A sum of squares for a compass model in a field on an infinite stub chain

Each site has a spin ½ with Pauli matrices X, Y, Z, and a string is a product of these. H is the sum of h over all shifts of the site numbers by multiples of 3. Enclose the ground-state energy per cell, e₀, for
  (a) h = −2Z₁Z₂ − 2X₁X₃ + 2Y₃Y₄ − 2Z₁ − 2Z₂ − Z₃
  (b) h = −2Z₁Z₂ − 2Y₁Y₃ − 2X₃X₄ − 2Z₁ − Z₂ − 2Z₃

Bounds are rounded outwards (lower ones down, upper ones up). Unless stated otherwise, percentages come from the rounded numbers as printed.

(a) Giving each term its own lowest eigenvalue, e₀ ≥ −11. The aim is to write the energy as a constant plus squares A†A, whose means cannot be negative. H is unchanged by shifts. Average the ground state over them, and write ≃ between operators that then have equal means. In A†A, two strings with real coefficients leave a cross term only if they commute, and a relative factor i reverses that. Take
  A₁ = 3X₁X₃ − 3Z₃ + 2iY₃X₄ + 4iY₁Z₂X₃
    A₁†A₁ = 38 − 12X₁Z₃X₄ − 24Z₁Z₂ − 12X₃X₄ + 24Y₁Z₂Y₃
  A₂ = 2 − 3X₁X₃ − Z₃ + iY₃X₄ − 2iY₁Z₂X₃
    A₂†A₂ = 19 − 12X₁X₃ − 4Z₃ + 6X₁Z₃X₄ − 12Z₁Z₂ − 2X₃X₄ − 4Y₁Z₂Y₃
  A₃ = 3Y₃ + 4Y₄ − iX₃ − 3iX₄ + iX₁Z₃
    A₃†A₃ = 36 + 24Y₃Y₄ − 6Z₃ − 6X₁X₃ − 24Z₄ + 6X₃X₄ − 6X₁Z₃X₄ ≃ 36 + 24Y₃Y₄ − 6Z₃ − 6X₁X₃ − 24Z₁ + 6X₃X₄ − 6X₁Z₃X₄
Let W = A₁†A₁ + 6A₂†A₂ + 4A₃†A₃, and compare it with the energy term by term:
operator | coefficient in W | in 48h
Z₁Z₂ | −24 + 6·(−12) = −96 | −96
X₁X₃ | 6·(−12) + 4·(−6) = −96 | −96
Y₃Y₄ | 4·24 = 96 | 96
Z₁ | 4·(−24) = −96 | −96
Z₂ | 0 | −96
Z₃ | 6·(−4) + 4·(−6) = −48 | −48
X₁Z₃X₄ | −12 + 6·6 + 4·(−6) = 0 | 0
X₃X₄ | −12 + 6·(−2) + 4·6 = 0 | 0
Y₁Z₂Y₃ | 24 + 6·(−4) = 0 | 0
1 | 38 + 6·19 + 4·36 = 296 | 0
So 48h ≃ W − 296 − 96Z₂. As ⟨W⟩ ≥ 0 and no string's mean exceeds 1 in size, e₀ ≥ (−296 − 96)/48 = −49/6 ≥ −8.1667.

For an upper bound, start from the uniform mixture with Z₁ = Z₁Z₂ = Z₃ = 1, repeated every three sites. With c = cos θ and s = sin θ, U = exp(iθG/2) has U†PU = cP + i·sPG if P anticommutes with G. Apply U, with all its repeats, in turn for
  G = X₁Y₃, c₁ = 12/13, s₁ = −5/13
  G = X₃Y₄, c₂ = 24/25, s₂ = −7/25
Only products of the fixed strings have nonzero means in the starting state, so ⟨Z₁Z₂⟩ = ⟨Z₁⟩ = ⟨Z₃⟩ = c₁c₂ = 288/325, ⟨X₁X₃⟩ = −s₁c₂ = 24/65, ⟨Y₃Y₄⟩ = c₁s₂ = −84/325, ⟨Z₂⟩ = 1. This gives ⟨h⟩ = −2·(288/325) − 2·(24/65) + 2·(−84/325) − 2·(288/325) − 2 − 288/325 = −2498/325 ≤ −7.6861.

Hence −8.1667 ≤ e₀ ≤ −7.6861, a gap of 6.3% of the trial energy's depth below the spectrum's mean (at 0). A ring of 12 sites gives −7.723 (uncertified). Of the unrounded lower bound's slack in that ring, in shares rounded to add up, the squares in turn hold 27%, 36%, 37%, and the leftover terms 0%.

(b) Term by term, e₀ ≥ −11. Average as before. Take
  A₁ = 5 − Y₁Y₃ − 2X₃X₄ − 2Z₃ − 2Z₄Z₅
    A₁² = 38 − 10Y₁Y₃ − 20X₃X₄ − 20Z₃ − 20Z₄Z₅ + 4Y₁Y₃Z₄Z₅ + 8Z₃Z₄Z₅ ≃ 38 − 10Y₁Y₃ − 20X₃X₄ − 20Z₃ − 20Z₁Z₂ + 4Y₁Y₃Z₄Z₅ + 8Z₃Z₄Z₅
  A₂ = Y₁Y₃ + 2Z₃ − 2Z₄Z₅
    A₂² = 9 − 4Y₁Y₃Z₄Z₅ − 8Z₃Z₄Z₅
  A₃ = 2 − Y₁Y₃ − 2Z₁
    A₃² = 9 − 4Y₁Y₃ − 8Z₁
Let W = 2A₁² + 2A₂² + 5A₃²:
operator | in W | in 20h
Z₁Z₂ | 2·(−20) = −40 | −40
Y₁Y₃ | 2·(−10) + 5·(−4) = −40 | −40
X₃X₄ | 2·(−20) = −40 | −40
Z₁ | 5·(−8) = −40 | −40
Z₂ | 0 | −20
Z₃ | 2·(−20) = −40 | −40
Y₁Y₃Z₄Z₅ | 2·4 + 2·(−4) = 0 | 0
Z₃Z₄Z₅ | 2·8 + 2·(−8) = 0 | 0
1 | 2·38 + 2·9 + 5·9 = 139 | 0
So 20h ≃ W − 139 − 20Z₂. Thus e₀ ≥ (−139 − 20)/20 = −7.95.

For an upper bound, start from the uniform mixture with Z₁ = Z₁Z₂ = Z₃ = 1, repeated every three sites. Apply U, with all its repeats, in turn for
  G = X₃Y₄, c₁ = 24/25, s₁ = −7/25
  G = X₁Y₃, c₂ = 24/25, s₂ = 7/25
Then ⟨Z₁Z₂⟩ = ⟨Z₁⟩ = ⟨Z₃⟩ = c₁c₂ = 576/625, ⟨Y₁Y₃⟩ = c₁s₂ = 168/625, ⟨X₃X₄⟩ = −s₁c₂ = 168/625, ⟨Z₂⟩ = 1. This gives ⟨h⟩ = −2·(576/625) − 2·(168/625) − 2·(168/625) − 2·(576/625) − 1 − 2·(576/625) = −7.6048.

Hence −7.95 ≤ e₀ ≤ −7.6048, a gap of 4.5% of the trial energy's depth below the spectrum's mean (at 0). A ring of 12 sites gives −7.619. The squares hold 40%, 18%, 42%, and the leftover terms 0%.